The magnetization curve of a spin-½ Heisenberg strip with four sites and three squares per cell

Each cell n ∈ ℤ has spins aₙ, bₙ, cₙ and dₙ of length ½ (ħ = 1), and

H = H₀ − h Sᶻ_total, with H₀ = Σₙ [2 (aₙ·bₙ + aₙ·cₙ + aₙ·aₙ₊₁) + bₙ·dₙ + cₙ·dₙ + dₙ·aₙ₊₁].

Bound M, the ground state's Sᶻ per cell, for h ≥ 0.

Bounds on energies, M and h are rounded outwards (lower ones down, upper ones up). Widths come from the printed bounds.

Let e(h) be the ground-state energy per cell. At h = 4.8, the translates of

K = 2 a₁·b₁ + 2 a₁·c₁ + 2 a₁·a₂ + b₁·d₁ + c₁·d₁ + d₁·a₂ − 3.25 aᶻ₁ − 1.55 aᶻ₂ − 4.8 bᶻ₁ − 4.8 cᶻ₁ − 4.8 dᶻ₁

add up to H. The lowest sectors of K begin at −2.448 for total Sᶻ = −½ (10 states), −6.438 for ½ (10), −8.491 for 3/2 (5) and −7.35 for 5/2 (1). So e(4.8) ≥ −8.491.

Below, L ≤ e comes in the same way from clusters of up to ten spins, with the best added operator that cancels between translates. These are separate certificates, which are not printed, and L(4.8) = −8.09 improves on the bound from K. A matrix-product state with ⟨H₀⟩ ≤ ε and magnetization m (both rounded safely) gives e ≤ U = ε − hm, rounded up. Reversing all spins shows that M ≥ 0 for h > 0. A ground state at h is a trial state at h′, so (h′ − h)M ≤ U(h) − L(h′), and the best h′ on each side gives the last column. A cluster certificate proves M = 2 for h > 6.954.

h | ε | m | U | L | proved M
0 | −3.313 | 0 | −3.313 | −3.386 | within ±0.14
0.6 | −3.2624 | 0.0895 | −3.3161 | −3.394 | 0 to 0.45
1.2 | −2.8737 | 0.5268 | −3.5058 | −3.586 | 0.18 to 0.84
1.8 | −2.2542 | 0.9393 | −3.9449 | −4.004 | 0.59 to 1.11
2.4 | −1.8987 | 1.1057 | −4.5523 | −4.61 | 0.91 to 1.38
3 | −1.3018 | 1.3292 | −5.2894 | −5.376 | 1.13 to 1.54
3.6 | −0.9035 | 1.451 | −6.1271 | −6.227 | 1.26 to 1.64
4.2 | −0.6176 | 1.5246 | −7.0209 | −7.135 | 1.37 to 1.69
4.8 | −0.3441 | 1.5855 | −7.9545 | −8.09 | 1.43 to 1.74
5.4 | −0.0289 | 1.6472 | −8.9237 | −9.082 | 1.49 to 1.79
6 | 0.3817 | 1.7191 | −9.9329 | −10.076 | 1.55 to 1.85
6.6 | 1.03 | 1.8216 | −10.9925 | −11.071 | 1.61 to 1.93
7.2 | 2.25 | 2 | −12.15 | −12.15 | 2

The trial magnetization rises at every step of this grid until it saturates.

At h = 3.6, the rows 2.4 and 4.8 give (−4.61 + 6.1271)/1.2 ≤ M ≤ (−6.1271 + 8.09)/1.2. That interval depends on the cluster (a run of sites in the order a₁, b₁, c₁, d₁, a₂, …) as follows. The row a₁…a₂ beats the −8.491 of K on the same cluster, because K has only simple weights and no other added operator.

best of up to three clusters of each length, by the sum of both L | L(2.4) | L(4.8) | M(3.6) | width, as a part of saturation | time
a₁…a₂ | −4.999 | −8.487 | 0.94 to 1.97 | 52% | 0.1 s
a₁…b₂ | −4.928 | −8.462 | 0.99 to 1.95 | 48% | 0.2 s
a₁…c₂ | −4.856 | −8.437 | 1.05 to 1.93 | 44% | 0.3 s
a₁…d₂ | −4.83 | −8.427 | 1.08 to 1.92 | 42% | 0.5 s
a₁…a₃ | −4.634 | −8.094 | 1.24 to 1.64 | 20% | 2 s
first table (up to 10 spins) | −4.61 | −8.09 | 1.26 to 1.64 | 19% | 8 s

The rounded table can't prove an exactly flat plateau, but it limits how wide one can be. A state of magnetization M has ⟨H₀⟩ ≥ L + hM for every row of the first table. To be a ground state it must lie at or below every trial energy, which is possible only between the fields listed here for chosen values of M.

M | ⟨H₀⟩ ≥ | lowest h | highest h
0 | −3.386 | 0 | (−2.8737 + 3.386)/0.5268 ≤ 0.98
1 | −2.204 | (−2.204 + 2.8737)/(1 − 0.5268) ≥ 1.41 | (−1.3018 + 2.204)/(1.3292 − 1) ≤ 2.75